How much frustration a ferromagnet on a modulated checkerboard lattice survives, J = (J₁, −0.25, −1, −0.25)

Spins 1/2 sit on an infinite checkerboard lattice with a periodic pattern of couplings. Its 2D cell has four sites (A1 to A4), and A4(1,0) is A4 shifted by (1,0) cells. Each cell's twelve bonds form four symmetry classes:
class 1, J₁ > 0: A1–A4, A1–A4(1,0), A2–A3, A2–A3(1,0) (making chains)
class 2, J₂ = −0.25: A1–A3, A2–A4(1,−1) (making dimers)
class 3, J₃ = −1: A1–A3(1,1), A2–A4 (making dimers)
class 4, J₄ = −0.25: A1–A2, A1–A2(0,1), A3–A4, A3–A4(0,−1) (making chains)
H = Σ J Sᵢ·Sⱼ counts each bond once, with ħ = 1. Bound J₁*, the largest J₁ at which the fully polarized state is a ground state.

Bounds are rounded outwards (lower ones down, upper ones up), and a tiny safety margin can shift even round values. Gaps and percentages come from the printed bounds.

Let p₁, p₂, p₃, p₄ average the singlet projector Π = 1/4 − S·S by class. A cell's energy exceeds the polarized state's by −4J₁p₁ + 0.5 p₂ + 2p₃ + p₄. Three spins obey aΠ₁₂ + bΠ₂₃ ≥ Π₁₃/(1/a + 1/b) for a, b > 0, like conductances in series. The path A1–A2–A4 spans a class-1 bond. Sharing each ferromagnetic coupling among that path's symmetry copies gives 1/2 to its one class-3 bond and 1/4 to its one class-4 bond. So J₁* ≥ 1/(2 + 4) = 1/6.

To test a magnon, tilt the spins by small angles proportional to u = 0, 1, 0, 1 on A1, A2, A3, A4 in every cell. A bond's Π is then proportional to (Δu)², and by class Σ(Δu)² is 4 × 1² = 4, 0, 0 and 4 × 1² = 4. So J₁* ≤ (0.25 × 4)/4 = 1/4 = 0.25.

Each of these optimized states lies below the polarized one for J₁ over its entry, by interval arithmetic.
state | J₁* ≤
two magnons over 3000 nearby relative positions, with Bloch phases (0°, 0°) per cell | 0.243
three magnons over 9000 nearby relative positions, with Bloch phases (0°, 0°) per cell | 0.244
four magnons over 12000 nearby relative positions, with Bloch phases (0°, 0°) per cell | 0.249
four unentangled spins, repeated by (1,0) (0,1), with p₁ = 0.50 | 0.251
one 16-site cluster, repeated by (2,−2) (1,1), with p₁ = 0.57 | 0.228
one 16-site cluster joined by three 4-site gates, repeated by (2,0) (1,−2), with p₁ = 0.61 | 0.220

Spread the coefficients of −4J₁p₁ + 0.5 p₂ + 2p₃ + p₄ over a cluster to make an operator W, perhaps with added terms whose weights cancel over equivalent places. If W ≥ 0, then summing its symmetry copies shows that no state lies below the polarized one, so J₁* ≥ J₁. Here are six of 50 clusters tried with tuned weights, each the best trade-off of bound and simplicity in its size range, except III, picked as a weaker contrast:
I, a tetrahedron with two of its twelve neighbours: A1, A2, A3, A4, A1(−1,−1), A3(1,1)
II, A1 with its six neighbours and one further site: A1, A2, A4, A3, A2(0,1), A4(1,0), A3(1,1), A3(0,1)
III, a class-2 bond with four of its eight neighbours and two further sites: A1, A3, A2, A4, A2(0,1), A4(0,−1), A2(−1,1), A4(1,−1)
IV, A1 with its six neighbours and four further sites: A1, A2, A4, A3, A2(0,1), A4(1,0), A3(1,1), A3(0,1), A1(0,1), A4(0,1), A1(−1,0)
V, A1 with its six neighbours and six further sites: A1, A2, A4, A3, A2(0,1), A4(1,0), A3(1,1), A3(1,0), A1(0,−1), A4(1,−1), A1(1,0), A2(1,0), A3(0,1)
VI, a square with its eight neighbours and two further sites: A1, A2, A3(1,0), A4(1,0), A1(0,−1), A3(1,1), A2(0,1), A4(1,−1), A3, A1(1,0), A4, A2(1,0), A3(0,1), A1(1,−1)
The table has the best J₁ at which a search by Newton's method certified each, to 0.001, with the number of free weights in brackets.
cluster | sites | equal weights | tuned weights | added pair terms | added four-site terms | gap relative to 0.220 | seconds
I | 6 | 0.159 | 0.183 (1) | none free | none free | 17% | 0.2
II | 8 | 0.084 | 0.197 (10) | 0.197 (15) | 0.199 (42) | 9.5% | 0.8
III | 8 | 0.108 | 0.183 (2) | 0.183 (3) | none free | 17% | 0.4
IV | 11 | 0.194 | 0.201 (17) | 0.202 (37) | not run | 8.2% | 13
V | 13 | 0.099 | 0.202 (22) | 0.203 (54) | not run | 7.7% | 68
VI | 14 | 0.084 | 0.202 (10) | 0.203 (24) | not run | 7.7% | 30

At J₁ = 0.2, number the sites of VI from 1 to 14 and share out these weights evenly:
Π, class 1, total −0.8: −0.278 over 1–4, 2–3; −0.254 over 1–11, 3–12; −0.145 over 2–9, 4–10; −0.127 over 5–8, 6–7; 0.004 over 7–13, 8–14
Π, class 2, total 0.5: 0.186 over 1–9, 3–10; 0.314 over 2–8, 4–7
Π, class 3, total 2: 0.986 over 1–6, 3–5; 1.014 over 2–11, 4–12
Π, class 4, total 1: 0.322 over 1–2, 3–4; 0.222 over 1–7, 3–8; 0.271 over 2–5, 4–6; 0.177 over 9–11, 10–12; 0.008 over 11–13, 12–14
Interval Cholesky factorization proves W ≥ 0.0024 outside the polarized multiplet, where it vanishes, so J₁* ≥ 0.2. The table's 0.202 comes from a separate certificate at that J₁, with the weights tuned to seven decimals.

The best lower bound is the table's entry for V with added pair terms, whose certificate isn't printed. So 0.203 ≤ J₁* ≤ 0.220. Cluster V closes 68% of the distance from 1/6 to 0.220. The softest single magnon found would put the threshold at 0.250, which the state of one 16-site cluster joined by three 4-site gates proves too high by at least 0.030.